Two-sided bounds on the ionization energies of stibine

Stibine, SbH₃, has three equal bonds from Sb, spaced evenly about the z axis at the polar angle ∠HSbz, one of them in the yz plane. It has Sb–H = 1.72 Å and ∠HSbz = 56°. Ĥ is the Coulomb Hamiltonian of 8 electrons (18 more are frozen) in 8 orbitals: 4a₁² 4e⁴ 5a₁² of Hartree–Fock (RHF) in def2-TZVP (whose core potential replaces a further 28 electrons, not counted in the labels), and the span of their 4 most occupied MP2 natural virtuals. Its rounded integrals define a finite-basis problem, not the continuum one. Energies are in eV, with totals counted from E(RHF) = −240.980 Eh. The Fock levels are 4a₁ −20.33, 4e −12.55, 5a₁ −9.79, 5e 6.24, 6a₁ 11.09 and 7a₁ 11.78. Percentages are uncertified weights of vectors in excitations i → a of the RHF determinant (only the largest are listed).

ψ is the lowest of 924 ¹A′ states (in Cs). Bound the vertical ionization energies I₁ ≤ I₂ ≤ …, counted within each symmetry, to ²A′ and ²A″ states of SbH₃⁺ in the same orbitals, with trial spaces of up to n + 1 holes and n particles (1h, 2h1p, …) and sharp floors under higher levels. Bounds are rounded outwards. Widths are taken from the printed bounds; other table entries, intermediate steps and diagnostics use unrounded values.

As exceptions, the intervals for I + ε and comparisons between bounds come from the printed numbers. In the tables, the Ritz value θ₁ is an upper bound, and so is rounded up.

A converged Temple bound fixes ψ's energy at −1.5624. Counted from there, Ritz values θ_j are upper bounds on I_j. Let W be the Gram matrix of their residuals, with W₁₁ = σ₁². Let β_m be level m + 1, rounded down after an untimed diagonalization and proved by a Cholesky factorization, so that I_(m+1) ≥ β_m. If θ_m < β_m, the eigenvalues of the m×m matrix θ_j δ_jk − W_jk/√((β_m − θ_j)(β_m − θ_k)) are lower bounds on I₁ to I_m (Lehmann; Temple for m = 1).

²A′ has 1204 states, beginning with 92% 5a₁ hole, 89% 4e hole, 44% 4e 5a₁ → 5e and 73% 5a₁² → 5e, and β₁ = 11.91, β₂ = 17.18 and β₃ = 17.98. The bare 5a₁ hole has θ = 9.793 + 1.562, and 32% of its variance is from 2h1p terms; its largest part is 19% 4e² 5a₁ → 5e². At 3h2p, θ₁ = 9.585, θ₂ = 12.030, W₁₁ = 3.720, W₂₂ = 4.815 and |W₁₂| = 0. Temple gives I₁ ≥ 9.585 − 3.720/(11.91 − 9.585) ≈ 7.98. For m = 2 the diagonal is 9.585 − 3.720/7.595 = 9.10 and 12.030 − 4.815/5.150 = 11.10, so I₁ ≥ 9.09 and I₂ ≥ 11.09.
space | size | ms | θ₁ | σ₁ | I₁ ≥ (m = 1) | I₁ ≥ (m = 2) | I₁ ≥ (m = 3) | I₂ without β₁
1h | 3 | 4 | 11.36 | 6.78 | −71.58 | −1.96 | – | [3.46, 14.12]
2h1p | 39 | 3 | 10.65 | 5.65 | −14.64 | 4.89 | – | [5.75, 13.10]
3h2p | 215 | 6 | 9.59 | 1.93 | 7.98 | 9.09 | −31.36 | [11.09, 12.03]
4h3p | 602 | 30 | 9.54 | 1.19 | 8.93 | 9.34 | 9.36 | [11.71, 11.95]
5h4p | 989 | 110 | 9.5076 | 0.241 | 9.4834 | 9.5000 | 9.5007 | [11.903, 11.918]
6h5p | 1165 | 170 | 9.5070 | 0.100 | 9.5027 | 9.5055 | 9.5057 | [11.9147, 11.9162]
At 2h1p, m = 2 is 4.4 times as tight as Temple. At 3h2p, m = 3 is 25 times looser than Temple.

²A″ has 1148 states, beginning with 89% 4e hole, 73% 5a₁² → 5e, 73% 4e 5a₁ → 5e and 59% 4e 5a₁ → 5e, and β₁ = 17.98, β₂ = 19.23 and β₃ = 19.68. The bare 4e hole has θ = 12.549 + 1.562, and 34% of its variance is from 2h1p terms; its largest part is 8.8% 4e³ → 5e². At 2h1p, Temple gives I₁ ≥ 13.100 − 5.784²/(17.98 − 13.100) ≈ 6.24.
space | size | ms | θ₁ | σ₁ | I₁ ≥ (m = 1) | I₁ ≥ (m = 2) | I₁ ≥ (m = 3)
1h | 1 | 2 | 14.12 | 7.02 | 1.37 | – | –
2h1p | 29 | 4 | 13.10 | 5.78 | 6.24 | – | –
3h2p | 197 | 7 | 12.03 | 2.19 | 11.22 | −12.61 | –
4h3p | 574 | 26 | 11.95 | 1.17 | 11.71 | 11.75 | 11.76
5h4p | 951 | 96 | 11.918 | 0.292 | 11.903 | 11.905 | 11.906
6h5p | 1119 | 150 | 11.9162 | 0.0923 | 11.9147 | 11.9150 | 11.9150
At 4h3p, m = 3 is 1.3 times as tight as Temple. At 3h2p, m = 2 is 30 times looser than Temple.

The best bounds, including those from β, compare with Koopmans' theorem (ε is the Fock level, as rounded) as follows, for the distinct tabulated levels enclosed to within 2 eV:
state | largest part | I | width/I | Koopmans' −ε | I + ε
1 ²A′ | 92% 5a₁ hole | [9.5057, 9.5070] | 0.014% | 9.79 | [−0.2843, −0.2830]
2 ²A′ | 89% 4e hole | [11.9147, 11.9162] | 0.013% | 12.55 | [−0.6353, −0.6338]